Stark shift of ClSBr at 50 kV/cm

Treat ClSBr as a rigid rotor with principal axes a, b and c, ignoring nuclear spin. Its calculated dipole (B3LYP/def2-TZVPPD) is 0.18 D along the a axis and 0.28 D along the b axis. With no angular momentum about the field, a state is a function of the field's direction n = (x, y, z) in the frame (a, b, c). In GHz, with its rounded rotational constants, a coupling of 0.5034 per D·kV/cm and L = −i n×∇ on the unit sphere,

H = 12.8 L_x² + 1.74 L_y² + 1.53 L_z² − 4.53x − 7.05y.

Bound its lowest eigenvalue E, and how well 50 kV/cm orients the dipole. All claims are about this model, not about experiment.

Bounds, including derived ones and any figure marked "at least", are rounded outwards (lower ones down, upper ones up), and the field term's minimum is rounded down. Gaps and percentages come from the printed bounds.

The field term alone gives E ≥ −8.37995. To use the kinetic energy, take Barta's bound E ≥ min Hψ/ψ with ψ = exp(k·n). The linear part of this local energy is (3.27k_x − 4.53)x + (14.33k_y − 7.05)y, when k_z = 0, and the rest is −12.8(n×k)_x² − 1.74(n×k)_y² − 1.53(n×k)_z². Cancelling the linear part, with k ≈ (1.39, 0.492, 0), proves E ≥ −6.44. The better choice k = (0.7, 0.36, 0) has

Hψ/ψ ≈ −2.241x − 1.8912y − 0.1983x² + 0.7711xy − 0.7497y² − 2.5115z².

Add 2.512(x² + y² + z² − 1), which is zero, and complete the squares:

2.314(x + 0.1666y − 0.4843)² + 1.698(y − 0.4469)² + 0.00052z² − 3.3938.

Done in exact fractions, this gives E ≥ −3.394.

From above, k = (0.94, 0.44, 0) has |⟨n⟩| = coth 2|k| − 1/(2|k|) = 0.550234, with |k| = 1.03788, and energy (0.550234/1.03788)(1.635·0.94² + 7.165·0.44² − 4.53·0.94 − 7.05·0.44). Hence E ≤ −2.400.

For a convergent ladder, keep the spherical harmonics up to J, and within the rest replace the field term by its minimum, about −8.37995. That lowers H and leaves only shell J + 1 coupled; higher shells lie above 1.53(J + 2)(J + 3) − 8.37995. At J = 0 the coupled levels solve E = −4.53²/[3(−5.110 − E)] − 7.05²/[3(5.950 − E)], the rest of shell 1 lies at 6.160, and the bound is the least of all these.

J | lower | Ritz (upper) | gap/|E| | time
0 | −6.5 | 0 | 267% | 4 ms
1 | −2.63 | −2.24 | 16% | 4 ms
2 | −2.4323 | −2.4264 | 0.24% | 5 ms
3 | −2.430906 | −2.430855 | 0.0021% | 6 ms
4 | −2.4308964 | −2.4308960 | 1.6×10⁻⁵% | 6 ms
5 | −2.4308963 | −2.4308962 | 4.1×10⁻⁶% | 7 ms

So the exponentials miss E by 40% from below and 1.3% from above, and the ladder passes them at J = 1 and J = 2. Second-order perturbation theory, −(4.53²/3.27 + 7.05²/14.33)/3 = −3.248, is too low by at least 0.81. Harmonic libration about the field, with quanta 5.064 and 12.66, gives half their sum less 8.37995, or 0.482, too high by at least 2.9. Taken alone, the dipole along a gives [−1.5723, −1.5722] and the dipole along b gives [−1.1090, −1.1089]; their sum is too low by at least 0.25.

E is concave in the field, and its slope against the relative field is −√(4.53² + 7.05²)⟨cos⟩, for the angle between dipole and field. At 49.5 and 50.5 kV/cm it is at least −2.39128 and −2.4707, against at most −2.43089 midway. So (−2.39128 + 2.43089)/0.01 ≤ √(4.53² + 7.05²)⟨cos⟩ ≤ (−2.43089 + 2.4707)/0.01, and for ClSBr ⟨cos⟩ lies in [0.4726, 0.4751]. The last Ritz state has ⟨n⟩ = (0.501, 0.242, 0), uncertified, for a dipole along (0.541, 0.841, 0). The next eigenvalue of this H, 3.27 above E without a field, lies in [3.089916, 3.089917] by the last row's matrices, which is 5.52081 to 5.52082 above it.

Gaps and ratios use the printed bounds unless stated. Intermediate decimals and uncertified values are each rounded from full precision, but the libration estimate uses the printed ones. The comparisons with E use the table's best bounds, which are tighter than the worked exponentials'.